A massless particle in a stretched-exponential well: local-energy bounds for a nonlocal operator

In the continuum in three dimensions (ħ = c = 1), H = |p| + V(r), where |p| = √(−∇²) and V = −5e^(−√r). Bound the lowest level E for ℓ = 0 and ℓ = 1. Gaps are relative to the binding energy.

Bounds are rounded outwards (lower ones down, upper ones up). Gaps come from the printed numbers.

Dividing out r^ℓ turns each sector into the radial problem in D = 3 + 2ℓ dimensions. The kernel of |p| is negative off the diagonal, so Barta's inequality survives: E ≥ inf L, with L = V + (|p|ψ)/ψ, for any positive ψ. Take ψ = z^h Q(z), with z = a²/(a² + r²), h = (D + 1)/2 and a polynomial Q. Since z^h is the Poisson kernel, |p| acts on it by a derivative in a, and further derivatives give |p|z^(h+j) = z^h Tⱼ(z)/a, with T₀ = 2hz − 1 and Tⱼ₊₁ = Tⱼ + [Tⱼ/2 − (1 − z)(hTⱼ + zTⱼ′)]/(h + j). For each number of terms, a is chosen anew and linear programs choose Q, which is rounded to integers, and interval arithmetic proves each infimum. The tables show L at a few radii, the Ritz upper bound from the same functions, and the gap between the two bounds.

For ℓ = 0, D = 3, and the recursion starts with T₀ = −1 + 4z, T₁ = −1/4 − 2z + 6z², T₂ = −1/8 − z/2 − 3z² + 8z³ and T₃ = −5/64 − z/4 − 3z²/4 − 4z³ + 10z⁴.
- a = 0.8 and Q = 1 give L = V + (−5 + 20z)/4 ≥ −1.9, tightest at r ≈ 2.6. This ψ has ⟨|p|⟩ = 15/8 and ⟨V⟩ ≈ −2.3266.
- a = 1 and Q = 11 − 21z + 15z² give L = V + (−61 + 628z − 1368z² + 960z³)/(8Q) ≥ −1.05, tightest at r ≈ 0 and 3.5.
- a = 1 and Q = 23 − 88z + 174z² − 167z³ + 60z⁴ + 3z⁵ give L ≥ −0.867, tightest at r ≈ 0.53, 1.2 and 3.8.
- With two or four terms the search removed under 15% of the error, so no bound is listed.
terms | L(0.25) | L(0.8) | L(1.5) | L(3) | L(8) | lower | upper | gap | lower bound's time
1 | 0.27 | −0.79 | −1.61 | −1.80 | −1.50 | −1.9 | −0.451 | 183% | 9 ms
3 | 0.246 | −1.019 | −0.826 | −1.035 | −0.900 | −1.05 | −0.7796 | 34% | 0.2 s
6 | −0.117 | −0.792 | −0.826 | −0.851 | −0.759 | −0.867 | −0.7906 | 9.7% | 0.4 s
With up to eight terms Ritz reaches −0.7907, which leaves a gap of 9.6% of the binding energy, itself about 0.791.

For ℓ = 1, D = 5, and the recursion starts with T₀ = −1 + 6z, T₁ = −1/6 − 2z + 8z², T₂ = −1/16 − 3z/8 − 3z² + 10z³ and T₃ = −1/32 − 3z/20 − 3z²/5 − 4z³ + 12z⁴.
- a = 1.5 and Q = 1 give L = V + (−2 + 12z)/3 ≥ −1.7, tightest at r = 0. This ψ has ⟨|p|⟩ = 5/3 and ⟨V⟩ ≈ −1.6557.
- a = 1.5 and Q = 1 + 2z give L = V + (−8 + 12z + 96z²)/(9Q) ≥ −1.3, tightest at r = 0.
- a = 1.5 and Q = 2 − 5z + 4z² give L = V + (−17 + 246z − 624z² + 480z³)/(18Q) ≥ −0.59, tightest at r ≈ 6.8.
- a = 2 and Q = 22 − 80z + 68z² + 172z³ − 362z⁴ + 189z⁵ give L ≥ −0.36, tightest at r ≈ 1.1, 2.3 and 10.
- With four terms the search removed under 15% of the error, so no bound is listed.
terms | L(0.6) | L(1.5) | L(3) | L(6) | L(15) | lower | upper | gap | lower bound's time
1 | 0.48 | −0.14 | −0.75 | −0.86 | −0.73 | −1.7 | 0.011 | 707% | 6 ms
2 | 0.70 | −0.25 | −1.02 | −1.12 | −0.96 | −1.3 | −0.130 | 483% | 0.1 s
3 | 0.954 | −0.358 | −0.354 | −0.580 | −0.520 | −0.59 | −0.1950 | 163% | 0.2 s
6 | 0.693 | −0.192 | −0.264 | −0.303 | −0.337 | −0.36 | −0.2410 | 49% | 0.5 s
With up to eight terms Ritz reaches −0.2413, which leaves a gap of 49% of the binding energy, itself about 0.242.

The step from ℓ = 0 to ℓ = 1 is between 0.43 and 0.63.